The anatomy of a DQG certificate for the ozonide ion (O₃⁻), (13e, 9o)

The model geometry is C2v, with these bond lengths in Å: O1–O2, O2–O3 1.33. Angle: O1–O2–O3 116°. H is the Coulomb Hamiltonian of 13 electrons in the 9 natural orbitals of a ²B₁ CASSCF/cc-pVTZ solution, with 6 inner orbitals (4 a₁, 2 b₂) kept full. This finite model is defined by its integrals in double precision, and its lower bounds say nothing about the continuum.

Orbitals (C2v labels; main atomic weights):
1 (b₂): nonbonding; O1/O3 2p 94%
2 (a₁): nonbonding; O1/O3 2p 71%, O2 2s 22%
3 (b₁): π(O–O); O2 2p 57%, O1/O3 2p 43%
4 (a₂): nonbonding π; O1/O3 2p 99%
5 (a₁): σ(O–O); O2 2p 55%, O1/O3 2p 41%
6 (b₂): σ(O–O); O1/O3 2p 57%, O2 2p 41%
7 (b₁): π*(O–O); O1/O3 2p 56%, O2 2p 43%
8 (a₁): σ*(O–O); O1/O3 2p 54%, O2 2p 23%
9 (b₂): σ*(O–O); O1/O3 2p 45%, O2 2p 44%

The determinant Φ with occupations |222222100⟩ and unpaired spins up lies at −224.4203 hartree. E is H's lowest doublet eigenvalue, in millihartree (mEh) from there, and −E will be called the correlation energy. Which spin and symmetry blocks of the D, Q and G conditions carry the lower bound, and which squares hold its slack?

Energy bounds are rounded outwards (lower ones down, upper ones up). The gaps and percentages that follow come from the printed numbers, except the channels' shares in Φ and Ψ, which are rounded to add up to 100%.

⟨H⟩ is linear in the one- and two-electron density matrices (the moments), so its minimum under conditions that every state obeys is a lower bound, here certified in interval arithmetic. The minimizing moments are called the optimum. With annihilators a, occupations n = a†a and their total N, ⟨B†B⟩ ≥ 0 for any linear combination B of monomials aa (D), a†a† (Q) or a†a (G). For aaa (T1) or a†aa (T2), the three-electron terms cancel in ⟨B†B + BB†⟩ ≥ 0. T2′ is ⟨B†B + CC†⟩ ≥ 0, where C is of type a†aa and B adds single annihilators to it. The moments are averaged over the doublet (Φ's and Ψ's below, too), and obey the sum rules ⟨S²⟩ = 3/4 and ⟨X(N − 13)⟩ = 0 for X = 1 or a†a. So the 13 electrons form 24 singlet and 54 triplet pairs, and the 5 holes 4 and 6. The singlet operators are P(p,q) = (a_p↑a_q↓ + a_q↑a_p↓)/√2, P(p,p) = a_p↑a_p↓ and C(p,q) = (a†_p↑a_q↑ + a†_p↓a_q↓)/√2, and the triplets are represented by R(p,q) = a_p↑a_q↑ and M(p,q) = a†_p↑a_q↓. Each condition thus splits into a singlet and a triplet channel, which are matrices with a row for each operator.

Full CI (473 ²B₁ functions) gives a state Ψ with the leading weights |222222100⟩ 0.918, |222121210⟩ 0.014, |222211111⟩ 0.011, |221221201⟩ 0.0093, |221212210⟩ 0.0079, |222112201⟩ 0.0074 and occupations 1.993, 1.992, 1.980, 1.972, 1.953, 1.942, 1.045, 0.067, 0.055. Ψ proves E ≤ −136.65 and is numerically exact, so a lower bound's gap to that is its own slack. DQG gives E ≥ −153.10 in 0.5 s, a gap of 16.45 mEh, or 12% of the correlation energy.

The multipliers found write H − L = Σ w B†B, with L the bound and w ≥ 0 in mEh, up to the sum rules and the spin average. So in Φ the squares add up to −L = 153.1 mEh. These are the largest, with the leading terms of each normalized B (all such details are uncertified).
block | terms of B that annihilate Φ | its other terms | w | ⟨B†B⟩ in Φ | product
G singlet A₁ | 0.58 C(6,9) − 0.56 C(5,8) + 0.34 C(3,7) + … | 0.17 C(7,3) + 0.13 C(9,6) − 0.12 C(8,5) + 0.12 C(4,4) + 0.11 C(1,1) + … | 1440 | 0.049 | 70.6
G singlet B₂ | 0.47 C(6,8) − 0.37 C(5,9) + 0.36 C(8,9) + … | −0.15 C(7,4) + 0.08 C(8,6) − 0.06 C(9,5) + 0.04 C(9,2) + 0.03 C(8,1) | 1678 | 0.023 | 38.6
G triplet A₁ | 0.49 M(5,8) − 0.48 M(6,9) − 0.32 M(8,8) + … | −0.08 M(8,5) + 0.07 M(9,6) + 0.05 M(7,3) − 0.03 M(7,7) + … | 643 | 0.013 | 8.36
Q singlet A₁ | 0.47 P†(1,1) + 0.46 P†(4,4) + 0.46 P†(2,2) + … | 0.09 P†(8,8) + 0.08 P†(9,9) | 419 | 0.014 | 5.87
That is 81% of the sum.

In Ψ they add up to the gap, and the bound would be exact if every B annihilated Ψ. These are the largest there.
block | terms of B that annihilate Φ | its other terms | w | ⟨B†B⟩ in Ψ | product
G singlet B₂ | 0.47 C(6,8) − 0.37 C(5,9) + 0.36 C(8,9) + … | −0.15 C(7,4) + 0.08 C(8,6) − 0.06 C(9,5) + 0.04 C(9,2) + 0.03 C(8,1) | 1678 | 0.0018 | 3.02
G singlet A₁ | 0.58 C(6,9) − 0.56 C(5,8) + 0.34 C(3,7) + … | 0.17 C(7,3) + 0.13 C(9,6) − 0.12 C(8,5) + 0.12 C(4,4) + 0.11 C(1,1) + … | 1440 | 0.0015 | 2.16
G triplet A₁ | 0.49 M(5,8) − 0.48 M(6,9) − 0.32 M(8,8) + … | −0.08 M(8,5) + 0.07 M(9,6) + 0.05 M(7,3) − 0.03 M(7,7) + … | 643 | 0.0015 | 0.965
G singlet B₂ | 0.53 C(8,9) − 0.44 C(6,8) + 0.41 C(5,9) + … | 0.13 C(7,4) − 0.04 C(8,6) + 0.03 C(9,5) − 0.02 C(8,1) + … | 263 | 0.0035 | 0.921
That is 43% of the sum.

Each channel's share of those two sums, over all its squares before rounding, and the bound without it:
channel | rows | in Φ | in Ψ | E ≥ without it | factor on the gap
D singlet | 45 | 2% | 3% | −154.41 | ×1.08
D triplet | 36 | < 1% | < 1% | −153.10 | ×1.00
Q singlet | 45 | 11% | 17% | −204.8 | ×4.14
Q triplet | 36 | 1% | 9% | −163.0 | ×1.60
G singlet | 81 | 75% | 55% | −597 | ×28.0
G triplet | 81 | 11% | 16% | −162.4 | ×1.57

Without the G singlet, the optimum violates G, for example on orbitals 8, 9 [σ*(O–O)]. For B = a†₈↑a₉↑, B†B = (1−n₈↑)n₉↑ = n₉↑ − n₈↑n₉↑ has the mean 0.025 in Ψ, but −0.061 in that optimum.

Without the Q singlet, the optimum violates Q, for example on orbitals 4 [nonbonding π] and 7 [π*(O–O)]. Take B₁ = a†₄↑a†₄↓ and B₂ = a†₇↑a†₇↓.
rounded mean of | Ψ | optimum
B₁†B₁ = (1−n₄↑)(1−n₄↓) = 1 − n₄↑ − n₄↓ + n₄↑n₄↓ | 0.000 | −0.024
B₂†B₂ = (1−n₇↑)(1−n₇↓) = 1 − n₇↑ − n₇↓ + n₇↑n₇↓ | 0.000 | −0.030
B₁†B₂ = a₄↓a₄↑a†₇↑a†₇↓ = a†₇↑a†₇↓a₄↓a₄↑ | 0.000 | −0.147
The last column's −0.030 for B₂ is already impossible, and the cross term makes it worse. For B = B₁ + B₂, ⟨B†B⟩ = −0.024 − 0.030 − 2×0.147 = −0.348, against 0.000 in Ψ.

Without the Q triplet, the optimum violates Q, for example on orbitals 1 [nonbonding] and 4 [nonbonding π]. For B = a†₁↑a†₄↑, B†B = (1−n₁↑)(1−n₄↑) = 1 − n₁↑ − n₄↑ + n₁↑n₄↑ has the rounded mean 0.000 in Ψ, but −0.005 in that optimum.

Without the G triplet, the optimum violates G, for example on orbital 9 [σ*(O–O)]. For B = a†₉↑a₉↓, B†B = (1−n₉↑)n₉↓ = n₉↓ − n₉↑n₉↓ has the mean 0.018 in Ψ, but −0.004 in that optimum.

Without the D singlet, the optimum violates D, for example on orbitals 7 [π*(O–O)] and 8, 9 [σ*(O–O)]. Take B₁ = a₇↓a₇↑, B₂ = a₈↓a₈↑ and B₃ = a₉↓a₉↑.
rounded mean of | Ψ | optimum
B₁†B₁ = n₇↑n₇↓ | 0.045 | 0.069
B₂†B₂ = n₈↑n₈↓ | 0.013 | 0.020
B₃†B₃ = n₉↑n₉↓ | 0.010 | 0.017
B₁†B₂ = a†₇↑a†₇↓a₈↓a₈↑ | 0.000 | −0.037
B₁†B₃ = a†₇↑a†₇↓a₉↓a₉↑ | 0.000 | −0.028
B₂†B₃ = a†₈↑a†₈↓a₉↓a₉↑ | 0.007 | 0.000
For B = B₁ + B₂ + B₃, the last column gives ⟨B†B⟩ = 0.069 + 0.020 + 0.017 − 2×0.037 − 2×0.028 + 2×0.000 = −0.024, against 0.082 in Ψ.

Dropping a single symmetry block of G gives these lower bounds, and factors on the gap.
symmetry | rows | singlet | triplet
A₁ | 23 | −436 (×18.2) | −158.8 (×1.35)
A₂ | 18 | −154.30 (×1.07) | −153.52 (×1.03)
B₁ | 18 | −155.08 (×1.12) | −153.36 (×1.02)
B₂ | 22 | −445 (×18.7) | −156.48 (×1.21)

Adding three-index channels to DQG, one at a time:
added | rows | E ≥ | gap closed | seconds
T1 doublet | 240 | −150.39 | 16% | 1.1
T1 quartet | 84 | −152.70 | 2.4% | 0.6
T2′ doublet | 738 | −139.07 | 85% | 6.2
T2′ quartet | 324 | −147.53 | 34% | 1.3
all four | 1386 | −139.07 | 85% | 8.7